Rydberg blockade on a king's graph with vacancies (50 atoms), at detuning Δ = 6

50 atoms sit on a square grid of spacing 1 (dots are empty):
  1  2  3  .  4  5  .  6
  .  7  8  9 10 11 12  .
 13  . 14 15  .  . 16 17
 18 19 20  . 21  . 22 23
  . 24 25 26 27 28 29 30
 31  . 32  . 33 34 35  .
 36 37 38 39 40 41 42 43
 44 45 46 47 48 49 50  .
A radius of 1.6 blockades 128 pairs. No such pair may be doubly excited. In units of half the Rabi frequency, H = −Σ σˣᵢ − Δk on the allowed configurations, where k counts excited atoms and Δ = 6. Bound the lowest energy E₀.

Bounds, including those on Hψ/ψ, ⟨k⟩ and the cliques' levels, are rounded outwards (lower ones down, upper ones up). Widths come from the printed bounds.

Keeping the blockade only inside the cliques {1,2,7}, {3,8,9}, {4,5,10,11}, {6,12}, {13,18,19}, {14,15,20}, {16,17,22,23}, {21,26}, {24,25,32}, {27,28,33,34}, {29,30,35}, {31}, {36,37,44,45}, {38,39,46,47}, {40,41,48,49}, {42,43,50} enlarges the space, which can only lower the energy. Each clique is then a superatom whose drive grows as √size, with lowest level −(6 + √(36 + 4×4))/2 > −6.606, −(6 + √(36 + 4×3))/2 > −6.465, −(6 + √(36 + 4×2))/2 > −6.317 and −(6 + √(36 + 4×1))/2 > −6.163, so E₀ ≥ −6×6.606 − 7×6.465 − 2×6.317 − 6.163 = −103.688. Keeping it inside the larger parts {1…25} and {26…50}, with 20,020 and 10,647 states, certified diagonalization gives E₀ ≥ −56.536 − 50.256 = −106.792.

Off-diagonal elements are ≤ 0, so E₀ ≥ min Hψ/ψ for any ψ > 0 (Barta). The N(k) configurations with k excitations leave at most F(k) atoms free to be excited. Take ψ = 1.7ᵏ. Then Hψ/ψ (last column) is lowest for an excited set that leaves the most free:
k | N | F | −k/1.7 − 6k − 1.7F ≥
0 | 1 | 50 | −85
1 | 50 | 48 | −88.19
2 | 1097 | 45 | −89.68
3 | 13,948 | 42 | −91.17
4 | 114,395 | 39 | −92.66
5 | 637,895 | 36 | −94.15
6 | 2,486,116 | 33 | −95.63
7 | 6,864,800 | 30 | −97.12
8 | 13,493,568 | 27 | −98.61
9 | 18,853,684 | 24 | −100.1
10 | 18,604,865 | 20 | −99.89
11 | 12,809,055 | 17 | −101.38
12 | 6,024,205 | 14 | −102.86
13 | 1,867,158 | 11 | −104.35
14 | 358,280 | 8 | −105.84
15 | 37,730 | 4 | −105.63
16 | 1614 | 0 | −105.42
So this ψ gives E₀ ≥ −105.84. From above, ψ = 8.3ᵏ weights the rows by N×68.89ᵏ, mostly k = 14 (3.4%), k = 15 (24.4%) and k = 16 (72.0%). The unrounded weights give ⟨k⟩ ≥ 15.6803, so E₀ ≤ −(6 + 2/8.3)⟨k⟩ ≤ −97.86.

Now let ψ be any function of k. Barta gives E₀ ≥ −105.4 if every ratio r(k) = ψ(k+1)/ψ(k) has F(k)r(k) ≤ 105.4 − 6k − k/r(k−1). Rounding each down:
  r(0) = 105.4/50 → 2.108
  r(1) = (105.4 − 6 − 1/2.108)/48 → 2.06
  r(2) = (105.4 − 12 − 2/2.06)/45 → 2.053
  r(3) = (105.4 − 18 − 3/2.053)/42 → 2.046
  then 2.037, 2.026, 2.013, 1.997, 1.977, 1.951, 2.013, 1.996, 1.956, 1.886, 1.747, 1.703
and finally 105.4 − 96 − 16/1.703 ≈ 0.0048 ≥ 0. This is a tridiagonal eigenproblem with squared off-diagonals (k+1)F(k) = 50, 96, 135, 168, 195, 216, 231, 240, 243, 240, 220, 204, 182, 154, 120, 64. Rayleigh's upper bound replaces F(k) by its mean (k+1)N(k+1)/N(k), giving 50, 87.8, 114, 131, 139, 140, 135, 126, 113, 98.7, 83.3, 67.7, 52.4, 37.6, 23.7, 11.0.

Barta's and Rayleigh's bounds, each optimized separately, with parameters counted after symmetry and widths relative to the 1.87 that driving provably gains below −96:
  ψ(k), from the two tridiagonal eigenvalues (16 parameters, 0.2 s): [−105.40, −97.87], 403%
The cliques do better from below, and narrow that to [−103.688, −97.87], 311%.

Elsewhere ψ(k) gives [−10.96, −9.73] at Δ = −4, [−29.29, −21.98] at Δ = 0, [−49.95, −38.57] at Δ = 2 and [−323.17, −320.54] at Δ = 20. For large Δ the ends approach −16Δ − 64/Δ and −16Δ − 11.0/Δ.